Classical Heisenberg spins on the lattice of corner-sharing octahedra, with J₁, J₂′, J₃ and J₄

The infinite lattice of corner-sharing octahedra consists of the integer points (x, y, z) with exactly one odd coordinate, with metric R² = x² + y² + z². Each site has a classical unit vector S in three dimensions, and H = Σ J Sᵢ·Sⱼ, counting each pair once, with couplings labelled by symmetry class.

class | R² | example | pairs per site
1 | 2 | (1,0,0) to (0,1,0) | 4
2′ | 4 | (−1,0,0) to (1,0,0), ends share 4 class-1 neighbours | 1
3 | 6 | (2,1,0) to (0,0,1) | 8
4 | 8 | (−1,0,0) to (1,2,0), a site at its midpoint | 4

Bound the ground-state energy per site, E₀, for (J₁, J₂′, J₃, J₄) = (−12, 7, 1, −4), (12, 6, 3, 4), (10, −5, 4, 6) and (12, 3, 11, 12).

Decimal bounds are rounded outwards (lower ones down, upper ones up). The field that saturates the spins is rounded up, and gaps come from the printed bounds.

The Luttinger–Tisza method relaxes |S| = 1 on every site to ⟨|S|²⟩ = 1 on average. The energy is then a quadratic form in Fourier modes, so E₀ ≥ min λ(k), where λ is the lowest eigenvalue of Λ = ½ Σ J e^(ik·r), summed over the separations r from one sublattice to another. Here k·r = ux + vy + wz, and the sublattices are those of (0,0,1), (0,1,0) and (1,0,0). The nonzero upper entries are
Λ₁₁ = J₂′ cos 2w + 2J₄(cos 2u cos 2w + cos 2v cos 2w)
Λ₁₂ = 2J₁ cos v cos w + 4J₃ cos 2u cos v cos w
Λ₁₃ = 2J₁ cos u cos w + 4J₃ cos u cos 2v cos w
Λ₂₂ = J₂′ cos 2v + 2J₄(cos 2u cos 2v + cos 2v cos 2w)
Λ₂₃ = 2J₁ cos u cos v + 4J₃ cos u cos v cos 2w
Λ₃₃ = J₂′ cos 2u + 2J₄(cos 2u cos 2v + cos 2u cos 2w)

Symmetric points of the zone, with some exact eigenvalues, are:
k₁ = (0°, 0°, 0°): J₂′ + 4J₄ − 2J₁ − 4J₃ (×2), 4J₁ + J₂′ + 8J₃ + 4J₄
k₂ = (90°, 0°, 0°): −J₂′ − 4J₄, 2J₁ + J₂′ − 4J₃, J₂′ + 4J₃ − 2J₁
k₃ = (90°, 90°, 0°): J₂′ − 4J₄, −J₂′ (×2)
k₄ = (90°, 90°, 90°): 4J₄ − J₂′ (×3)

For (−12, 7, 1, −4), in terms of each class's mean C = ⟨Sᵢ·Sⱼ⟩, the energy per site is E = −48C₁ + 7C₂′ + 8C₃ − 16C₄ ≥ −79. A squared sum of the spins a, b, c, … of a cluster is never negative, and averaging it over the cluster's symmetry images constrains these means. Brackets give the classes of its pairs. Elaborate squares can do better than simple ones, but are listed only where they match the best bound from λ.
On the right triangle a (−1,0,0), b (1,0,0), c (0,1,0) [ac, bc in class 1; ab in 2′], ⟨|2c − a − b|²⟩ = 6 − 8C₁ + 2C₂′, so L₁ = 3 − 4C₁ + C₂′ ≥ 0.
On the right triangle a (−1,0,0), b (1,2,0), c (0,0,1) [ac in 1; bc in 3; ab in 4], ⟨|b + c − 2a|²⟩ = 6 − 4C₁ + 2C₃ − 4C₄, so L₂ = 3 − 2C₁ + C₃ − 2C₄ ≥ 0. So E + 49 = 7L₁ + 8L₂ + 4(1 − C₁) ≥ 0.
In floating point, λ = −49, −21, −7, −23 at the symmetric points. The least found is −49, at k₁.
Collinear spins at azimuth k·r + φ on the site at r (one φ for each sublattice), with k = (0°, 0°, 0°), φ = (0°, 0°, 0°), all at polar angle 90° (as whenever none is given), have C = (1, 1, 1, 1) and E = −49. So E₀ = −49. Relative to the size of the upper bound, the gaps were 61% (bonds) and 0 (squares).

For (12, 6, 3, 4), E = 48C₁ + 6C₂′ + 24C₃ + 16C₄ ≥ −94.
On a (0,0,−1), b (0,−1,0), c (1,0,0), d (2,1,0), e (2,0,1) [ab, ac, bc, cd, ce, de in 1; ad, be in 3; ae, bd in 4], L₃ = ⟨|a + b + c + d + e|²⟩ = 5 + 12C₁ + 4C₃ + 4C₄ ≥ 0.
On the regular octahedron a (0,0,−1), b (0,−1,0), c (−1,0,0), d (1,0,0), e (0,1,0), f (0,0,1) [ab, ac, ad, ae, bc, bd, bf, ce, cf, de, df, ef in 1; af, be, cd in 2′], ⟨|a + b + c + d + e + f|²⟩ = 6 + 24C₁ + 6C₂′, so L₄ = 1 + 4C₁ + C₂′ ≥ 0.
On the tetrahedron a (2,0,−1), b (0,−1,0), c (0,1,0), d (2,0,1) [ad, bc in 2′; ab, ac, bd, cd in 3], ⟨|a + b + c + d|²⟩ = 4 + 4C₂′ + 8C₃, so L₅ = 1 + C₂′ + 2C₃ ≥ 0.
On the rectangle a (0,0,−1), b (0,−1,0), c (2,1,0), d (2,0,1) [ab, cd in 1; ac, bd in 3; ad, bc in 4], ⟨|a + b + c + d|²⟩ = 4 + 4C₁ + 4C₃ + 4C₄, so L₆ = 1 + C₁ + C₃ + C₄ ≥ 0. So E + 25 = 3L₃ + 2L₄ + 4L₅ + 4L₆ ≥ 0.
Here λ = −14, −22, −10, 10 at the symmetric points. The least found is −23.6429, at k = (63.6°, 0°, 0°). A grid of N steps along each reciprocal period misses at most B(2π/N)²/8, where B sums bounds on Λ's second derivatives in those phases. With B = 120, the grids N = 8, 64, 8192 (refined only where needed, in interval arithmetic) have the least λ = −23.5613, −23.6367, −23.64287, and so prove E₀ ≥ −32.9, −23.79, −23.6429, in 1 s. The eigenvector there would need |S|² = (0.26, 0.26, 2.48) on the sublattices.
Coplanar spins with k = (35.3°, 0°, −35.3°), φ = (0°, −118.4°, 123.1°) have C = (−0.380450, 0.554774, −0.207346, 0.258218) and E ≤ −15.7777. Noncoplanar spins with k = (57.7°, 0°, 0°), φ = (180°, 180°, 0°) and polar angles (26.3°, 153.7°, 90°) have C = (−0.360296, 0.523688, −0.453802, 0.430183) and E ≤ −18.1604. Collinear spins, optimized in the 24-site cell with periods (4,0,0), (0,4,0), (0,0,4) (directions not listed), have C = (0, −1, 0, −1) and E = −22. So −23.6429 ≤ E₀ ≤ −22. The gaps were 327% (bonds), 14% (squares) and 7.5% (Luttinger–Tisza). The lower bound used only ⟨|S|²⟩ = 1, so it holds for every mode. The uniform mode has eigenvalue 94, so at magnetization M, E ≥ −23.6429 + 117.6429M², and a field h ≥ 235.29, which adds −hM, saturates the spins.

For (10, −5, 4, 6), E = 40C₁ − 5C₂′ + 32C₃ + 24C₄ ≥ −101.
On the tetrahedron a (0,0,−1), b (0,1,0), c (1,2,0), d (2,0,1) [ab, bc in 1; ac, bd, cd in 3; ad in 4], ⟨|a + b + c + d|²⟩ = 4 + 4C₁ + 6C₃ + 2C₄, so L₇ = 2 + 2C₁ + 3C₃ + C₄ ≥ 0. So E + 69/2 = (3/2)L₃ + 14L₆ + 4L₇ + 5(1 − C₂′) ≥ 0.
Here λ = −17, −19, −29, 29 at the symmetric points. The least found is −29, at k₃. With B = 141, the grids N = 8, 64, 8192 each have the least λ = −29, and so prove E₀ ≥ −39.9, −29.17, −29.0001, in 0.3 s.
Coplanar spins with k = (180°, 126.6°, 0°), φ = (0°, 45.7°, −88.6°) have C = (−0.285752, 0.570323, −0.275254, 0.140645) and E ≤ −19.7143. Noncoplanar spins with k = (123.5°, 180°, 0°), φ = (0°, 180°, 0°) and polar angles (143.1°, 36.9°, 90°) have C = (−0.313926, 0.536423, −0.481048, 0.369301) and E ≤ −21.7694. Collinear spins with periods (2,2,2), (2,−2,2), (−2,2,2), pointing along [0,0,1] at (1,0,0), (3,0,0), (2,1,0), (2,0,1), (0,2,1), (0,1,2); [0,0,−1] at (0,1,0), (0,0,1), (1,2,0), (0,3,0), (1,0,2), (0,0,3), have C = (0, 1, 0, −1) and E = −29. So −29.0001 ≤ E₀ ≤ −29. The gaps were 248% (bonds), 19% (squares) and 0.00034% (Luttinger–Tisza, all from the grid and rounding).

For (12, 3, 11, 12), E = 48C₁ + 3C₂′ + 88C₃ + 48C₄ ≥ −187.
On (0,−1,0), (2,1,0), (1,0,2) [ac, bc in 3; ab in 4], L₈ = ⟨|a + b + c|²⟩ = 3 + 4C₃ + 2C₄ ≥ 0. So E + 68 = 3L₅ + (76/3)L₆ + (34/3)L₇ + (17/3)L₈ ≥ 0.
Here λ = −17, −51, −45, 45 at the symmetric points. The least found is −58.2164, at k = (67.5°, 0°, 0°). With B = 255, the grids N = 8, 64, 8192 each have the least λ = −58.21637, and so prove E₀ ≥ −77.9, −58.53, −58.2164, in 0.7 s. The eigenvector there would need |S|² = (0.40, 0.40, 2.20) on the sublattices.
Coplanar spins with k = (68.7°, 0°, 0°), φ = (0°, 0°, 180°) have C = (0.091166, 0.421301, −0.487533, −0.157398) and E ≤ −44.8181. Noncoplanar spins, optimized in the 24-site cell with periods (4,0,0), (0,4,0), (0,0,4) (directions not listed), have C = (0, −1, 0, −1) and E = −51. So −58.2164 ≤ E₀ ≤ −51. The gaps were 267% (bonds), 33% (squares) and 14% (Luttinger–Tisza).